Contact forces on a line: energy bounds for AAB, AAC and AABC with masses 3 : 2 : 1

Particles on a continuous line, at zero total momentum, have H = Σpᵢ²/2mᵢ − Σgᵢⱼ δ(xᵢ − xⱼ), with ħ = 1, masses m_A = 3, m_B = 2 and m_C = 1, and couplings g_AA = 0, g_AB = 3, g_AC = 2 and g_BC = 1. Like particles are bosons. Bound the bottom E of the spectrum of AAB, AAC and AABC, and test its stability.

Bounds given as decimals are rounded outwards (lower ones down, upper ones up), and decimal values of ε down. Percentages come from the printed numbers.

Pairs. If the kinetic energy is shared out as Σaᵢⱼpᵢⱼ², with pᵢⱼ conjugate to xᵢ − xⱼ, each attractive pair contributes at least −g²/4a. With μ the reduced mass, the naive a = 1/[2μ(N − 1)], for N particles, drops the pairs' overall motion, and Hall and Post's a = (mᵢ + mⱼ)/(2μΣm) does not. Their optimized version also mixes spectators' momenta into each pᵢⱼ (particles are numbered alphabetically). Percentages are gaps to the best upper bound, relative to its size.
For AAB, the attractive pairs AB get a = 5/24 and E ≥ 2 × (−54/5) = −108/5 (88%), or a = 25/96 and E ≥ 2 × (−216/25) = −432/25 (51%). With p₁₃ = (p₁ − p₃)/2 − (33/199)p₂, the shares can be a = 0.3745, rounded down, and E ≥ −12.02 (4.9%).
For AAC, the attractive pairs AC get a = 1/3 and E ≥ 2 × (−3) = −6 (79%), or a = 8/21 and E ≥ 2 × (−21/8) = −21/4 (56%). With p₁₃ = (p₁ − p₃)/2 − (3/62)p₂, the shares can be a = 0.5536, rounded down, and E ≥ −3.613 (7.6%).
For AABC, the attractive pairs AB, AC and BC get a = (5/36, 2/9, 1/4) and E ≥ 2 × (−81/5) + 2 × (−9/2) − 1 = −212/5 (129%), or a = (25/108, 8/27, 1/4) and E ≥ 2 × (−243/25) + 2 × (−27/8) − 1 ≥ −27.19 (47%). With p₁₃ = (p₁ − p₃)/2 − (7/53)p₂ + (3/106)p₄, p₁₄ = (p₁ − p₄)/2 + (87/442)p₂ + (121/442)p₃ and p₃₄ = (p₃ − p₄)/2 + (115/454)(p₁ + p₂), the shares can be a = (0.3415, 0.3280, 0.1665), rounded down, and E ≥ −20.78 (12%).

Orderings. Cut space into the orderings of the particles, and split each contact's g into shares y and y′ for the two orderings that meet there. In one ordering, give the particles numbers u that step up by y from left to right. Completing the squares |∂ᵢΨ + 2mᵢuᵢΨ|², with Σmu shifted to 0, absorbs those shares and leaves the energy ε = −2[Σmu² − (Σmu)²/Σm], so E ≥ min ε. One choice is y = g/2. Another is Barta's, 2mᵢuᵢ = −∂ᵢ ln ψ for ψ = exp(−Σκᵢⱼ|xᵢ − xⱼ|) with κ = μg, and then ε is ψ's local energy. Mirror images are counted together.
For AAB, κ = 0 (AA) and 18/5 (AB).
ordering | ε for y = g/2 | 2mu from ψ | its ε
AAB | −27/4 | −18/5, −18/5, 36/5 | −432/25
ABA | −27 | −18/5, 0, 18/5 | −108/25
Halving is limited by ABA, where u = (0, 3/2, 3) and E ≥ −2[63/2 − 12²/8] = −27 (136%). Barta's choice is limited by AAB, and gives E ≥ −432/25 (51%).
For AAC, κ = 0 (AA) and 3/2 (AC).
ordering | ε for y = g/2 | 2mu from ψ | its ε
AAC | −12/7 | −3/2, −3/2, 3 | −21/4
ACA | −12 | −3/2, 0, 3/2 | −3/4
Halving is limited by ACA, where u = (0, 1, 2) and E ≥ −2[13 − 7²/7] = −12 (257%). Barta's choice is limited by AAC, and gives E ≥ −21/4 (56%).
For AABC, κ = 0 (AA), 18/5 (AB), 3/2 (AC) and 2/3 (BC).
ordering | ε for y = g/2 | 2mu from ψ | its ε
AABC | −103/9 | −51/10, −51/10, 98/15, 11/3 | −26.07
AACB | −67/9 | −51/10, −51/10, 7/3, 118/15 | −26.87
ABAC | −343/9 | −51/10, −2/3, 21/10, 11/3 | −11.91
ABCA | −247/9 | −51/10, −2/3, 2/3, 51/10 | −9.01
ACAB | −283/9 | −51/10, −2/3, −21/10, 118/15 | −20.77
BAAC | −91/9 | −118/15, 21/10, 21/10, 11/3 | −23.67
Halving is limited by ABAC, where u = (0, 3/2, 3, 4) and E ≥ −2[95/2 − 16²/9] = −343/9 (106%). Barta's choice is limited by AACB, and gives E ≥ −26.87 (45%).

Best shares. Maximizing min ε, with y + y′ ≥ g at each contact, is a convex problem, whose solution is rounded here. The last column compares its multipliers with the orderings' probabilities in the best one-term trial state, each rounded so that they add up to 1. For AAB:
ordering | y | ε | probability
AAB | 0, 2 | −12.00 | 0.667 / 0.577
ABA | 1, 1 | −12.00 | 0.333 / 0.423
So E ≥ −12.00 (4.7%, 0.05 s).
For AAC:
ordering | y | ε | probability
AAC | 0, 1.45 | −3.605 | 0.726 / 0.609
ACA | 0.55, 0.55 | −3.630 | 0.274 / 0.391
So E ≥ −3.630, and with six decimals in y, E ≥ −3.612 (7.6%, 0.01 s).
For AABC:
ordering | y | ε | probability
AABC | 0, 2.07, 0.29 | −18.89 | 0.206 / 0.176
AACB | 0, 1.66, 0.71 | −18.88 | 0.101 / 0.086
ABAC | 0.96, 0.93, 1.2 | −18.87 | 0.222 / 0.253
ABCA | 1.19, 0.5, 0.8 | −18.99 | 0.117 / 0.152
ACAB | 0.61, 0.34, 1.81 | −18.71 | 0.127 / 0.125
BAAC | 2.04, 0, 1.39 | −18.91 | 0.227 / 0.208
So E ≥ −18.99, and with six decimals in y, E ≥ −18.88 (2.1%, 0.03 s).

Upper bounds. The state exp(−Σ c × gap between neighbours) is continuous if each rate c depends only on the two groups that the gap separates, and an ordering then has weight Π1/c, as does its mirror image.
For AAB, ψ has c = 18/5 (A|AB) and 36/5 (B|AA), and the weighted mean of its ε gives E ≤ −54/5. Rates (4.5, 6.6) give −11.33, and a sum of six such terms gives −11.46 (0.2 s).
For AAC, ψ has c = 3/2 (A|AC) and 3 (C|AA), and the weighted mean of its ε gives E ≤ −3. Rates (2.1, 2.7) give −3.296, and a sum of six such terms gives −3.358 (0.2 s).
For AABC, ψ has c = 51/10 (A|ABC), 118/15 (B|AAC), 11/3 (C|AAB), 51/5 (AA|BC) and 173/30 (AB|AC), and the weighted mean of its unrounded ε gives E ≤ −17.80. Rates (6, 7.3, 3.6, 9.5, 6.6) give −18.33, and a sum of six such terms gives −18.49 (3.3 s).

Result. The same method bounds the fragments, whose energies are the break-up thresholds. For AAB, −12.00 ≤ E ≤ −11.46. The thresholds obey E(AB) ≥ −27/5 and E(AA) ≥ 0, so AAB is stable by at least 6.0. For AAC, −3.612 ≤ E ≤ −3.358. The thresholds obey E(AC) ≥ −3/2 and E(AA) ≥ 0, so AAC is stable by at least 1.8. For AABC, −18.88 ≤ E ≤ −18.49. The thresholds obey E(AAB) ≥ −12.00, E(ABC) ≥ −8.40, E(AC) + E(AB) ≥ −6.90 and E(AAC) ≥ −3.62, and the rest are no lower than the last, so AABC is stable by at least 6.4.